A bulk exciton with Rashba coupling in both bands

In effective atomic units, H = ½p² + 0.25(σ_xp_y − σ_yp_x) − 0.1(τ_xp_y − τ_yp_x) − 1/r describes the relative motion at zero total momentum, with Pauli matrices σ and τ for the two carriers and no exchange. Enclose E, the lowest level with J_z = L_z + (σ_z + τ_z)/2 = 2 and even parity in z, in the 3D continuum.

Bounds are rounded outwards (lower ones down, upper ones up), and each ε up to which W ≥ 0 is proved is rounded down. Gaps and percentages come from the printed numbers.

Without the attraction, H₀ has the lowest band ½p² − √((0.35p_y)² + (0.35p_x)²). Its minimum is at |p| = 0.35, where the energy is E₀ = −0.35²/2 = −0.06125.

Absorbing the coupling into a matrix gauge field costs at most (0.1225 + 0.1225)/2, so the diamagnetic inequality gives E ≥ −0.5 − 0.1225 = −0.6225. Giving 0.29p² to the attraction puts its lowest level in this sector, n = 2, at −0.125/0.58. Then the band of H₀ − 0.29p² starts at −0.35²/0.84 = −7/48. Together, E ≥ −0.3614. From above, the trial function r e^(−λr) with nℓ, m, spin = 2p, 1, ↑↑ has ⟨H⟩ = 0.5λ² − 0.5λ, and λ = 0.5 gives E ≤ −0.125.

To prove E ≥ ε, show that H − ε has no negative eigenvalue. For a share t of the kinetic energy, write H − ε = [t(p² + λ²)/2 − 1/r] + W. The bracket is diagonal in the Sturmians, which are Coulomb functions with the common exponent λ and ⟨1/r⟩ = 1. Its entries are tλn − 1, with n = radial nodes + ℓ + 1, so only the first few are negative. If W ≥ 0, then W ≥ WP(PWP)⁻¹PW for any projector P (Aronszajn), and with P on a few Sturmians that leaves a finite matrix. For one function φ, with w = ⟨s, Wφ⟩ on each Sturmian s, the determinant changes sign, so that one negative eigenvalue is lifted, if ⟨φ, Wφ⟩ + Σw²/(tλn − 1) < 0. Sturmians left out of a table have w = 0.

Take t = 0.56, λ = 0.7 and ε = −0.281. Then the band of H₀ − 0.28p² starts at −0.35²/0.88 = −49/352. That is at least ε + tλ²/2 = −0.1438, so W ≥ 0. For the single Sturmian φ with nℓ, m, spin = 2p, 1, ↑↑,
  Wφ = [0.616/r + 0.036 + 0.25(σ_xp_y − σ_yp_x) − 0.1(τ_xp_y − τ_yp_x)]φ.
The table has each operator's element between s and φ at λ = 1. By scaling, w is their sum with the weights 0.036/0.7 ≈ 0.051429, 0.25 and −0.1, plus 0.616 for s = φ.
s (nℓ, m, spin) | overlap | σ_xp_y − σ_yp_x | τ_xp_y − τ_yp_x | w | tλn − 1 | w²/(tλn − 1)
2p, 1, ↑↑ | 2 | 0 | 0 | 0.71886 | −0.216 | −2.3924
3p, 1, ↑↑ | −1 | 0 | 0 | −0.051429 | 0.176 | 0.015028
3d, 2, ↑↓ | 0 | 0 | −2 | 0.20000 | 0.176 | 0.22727
3d, 2, ↓↑ | 0 | −2 | 0 | −0.50000 | 0.176 | 1.4205
The last column and ⟨φ, Wφ⟩ = 0.71886 add up to −0.011 < 0. That lifts the bracket's only negative entry, so E ≥ −0.281.

A mixture φ = Σ c·s does better, at t = 0.5, λ = 0.7 and ε = −0.247. Then the band of H₀ − 0.25p² starts at −0.35²/1 = −0.1225. That covers ε + tλ²/2 = −0.1245. With ⟨X⟩ for ⟨s, Xφ⟩ at λ = 0.7,
  w = ⟨s, Wφ⟩ = 0.35·n·c + 0.002⟨1⟩ + 0.25⟨σ_xp_y − σ_yp_x⟩ − 0.1⟨τ_xp_y − τ_yp_x⟩.
s (nℓ, m, spin) | c | ⟨1⟩ | ⟨σ_xp_y − σ_yp_x⟩ | ⟨τ_xp_y − τ_yp_x⟩ | w | tλn − 1 | w²/(tλn − 1)
2p, 1, ↑↑ | 20 | 57.14 | −18.00 | 6.000 | 9.014 | −0.3 | −270.8
3p, 1, ↑↑ | 0 | −28.57 | 0 | 0 | −0.05714 | 0.05 | 0.065
3d, 2, ↑↓ | −3 | −12.86 | 0 | −40.00 | 0.8243 | 0.05 | 13.59
3d, 2, ↓↑ | 9 | 38.57 | −40.00 | 0 | −0.4729 | 0.05 | 4.473
4p, 1, ↑↑ | 0 | 0 | 5.692 | −1.897 | 1.613 | 0.4 | 6.504
4d, 2, ↑↓ | 0 | 5.249 | 0 | 0 | 0.01050 | 0.4 | 2.8e-4
4d, 2, ↓↑ | 0 | −15.75 | 0 | 0 | −0.03150 | 0.4 | 0.0025
4f, 3, ↓↓ | 0 | 0 | 9.000 | −27.00 | 4.950 | 0.4 | 61.26
4f, 1, ↑↑ | 0 | 0 | −6.971 | 2.324 | −1.975 | 0.4 | 9.752
Here Σ cw = 173.6 and the last column sums to −175.2. Their total is negative, so E ≥ −0.247.

Now P takes all Sturmians with n ≤ N. The upper bound is Rayleigh–Ritz's in the same shells, with its own λ, and both are checked in interval arithmetic.
N | functions | λ | t | lower | upper | gap/binding | seconds, given λ
2 | 1 | 0.75 | 0.53 | −0.280 | −0.12 | 0.92 | 0.008
3 | 4 | 0.7 | 0.5 | −0.2454 | −0.212 | 0.19 | 0.008
4 | 9 | 0.7 | 0.48 | −0.2376 | −0.2337 | 0.022 | 0.009
6 | 25 | 0.7 | 0.48 | −0.236058 | −0.235990 | 3.9e-4 | 0.01
8 | 49 | 0.7 | 0.48 | −0.23603641 | −0.23603550 | 5.2e-6 | 0.01
11 | 100 | 0.7 | 0.48 | −0.2360361405 | −0.2360361393 | 6.9e-9 | 0.02
The binding energy obeys 0.1747861393 ≤ E₀ − E ≤ 0.1747861405, and relative gaps use its lower end. The earlier lower bounds fall short of the best upper one by 221% (diamagnetic inequality), 72% (shared kinetic energy), 26% (one-function projection) and 6.3% (mixture).

Perturbation theory from −1/8 adds −0.145 (ℓ = 2) at second order. Its total, −0.2700, is below the best lower bound by 19% of the binding energy.

Keeping only the lowest angular momenta, at N = 6 and the same λ, with t searched afresh:
max ℓ | its weight in ψ at N = 11 (uncertified) | lower | upper
1 | 0.5107 | −0.277 | −0.12
2 | 0.3866 | −0.2451 | −0.213
3 | 0.0959 | −0.2371 | −0.2346
4 | 0.0057 | −0.23618 | −0.23576

At N = 6 and λ = 0.7, a small t leaves more Sturmians with tλn < 1, and a large t makes W ≥ 0 fail sooner:
t | 1/(tλ) | W ≥ 0 is proved up to ε = | lower
0.05 | 28.6 | −0.0768 | none found
0.1 | 14.3 | −0.0926 | none found
0.3 | 4.76 | −0.1610 | −0.23624
0.48 | 2.98 | −0.2354 | −0.236058
0.73 | 1.96 | −0.4058 | −0.406

The best Ritz function's moments (uncertified), with the first trial's in brackets, are ⟨1/r⟩ ≈ 0.279 (0.250), ⟨r⟩ ≈ 4.38 (5.00), ⟨σ_xp_y − σ_yp_x⟩ ≈ −0.573 (0), ⟨τ_xp_y − τ_yp_x⟩ ≈ 0.493 (0), ⟨σ_z⟩ ≈ 0.304 (1.00) and ⟨σ·τ⟩ ≈ −0.520 (1.00).

Other levels, bounded the same way:
sector | level | lower | upper | level − E ≥ | ≤
J_z = 0, even mirror parity, even in z | 1 | −0.52203 | −0.52202 | −0.28600 | −0.28598
J_z = 0, odd mirror parity, even in z | 1 | −0.61163 | −0.61162 | −0.37560 | −0.37558
J_z = 1, even in z | 1 | −0.57237 | −0.57236 | −0.33634 | −0.33632

The sector's lowest level of H + g(σ_xp_y − σ_yp_x) is concave in g, and its slope is the mean ⟨σ_xp_y − σ_yp_x⟩. So the chords between lower bounds at ±g and E ≤ −0.2360361393 enclose that mean.
g | lower at g | lower at −g | mean ≥ | ≤
0.07 | −0.2786453506 | −0.1985707875 | −0.609 | −0.535
0.007 | −0.2400752406 | −0.2320479738 | −0.5771 | −0.5697
0.0008 | −0.2364951847 | −0.2355777615 | −0.57381 | −0.57297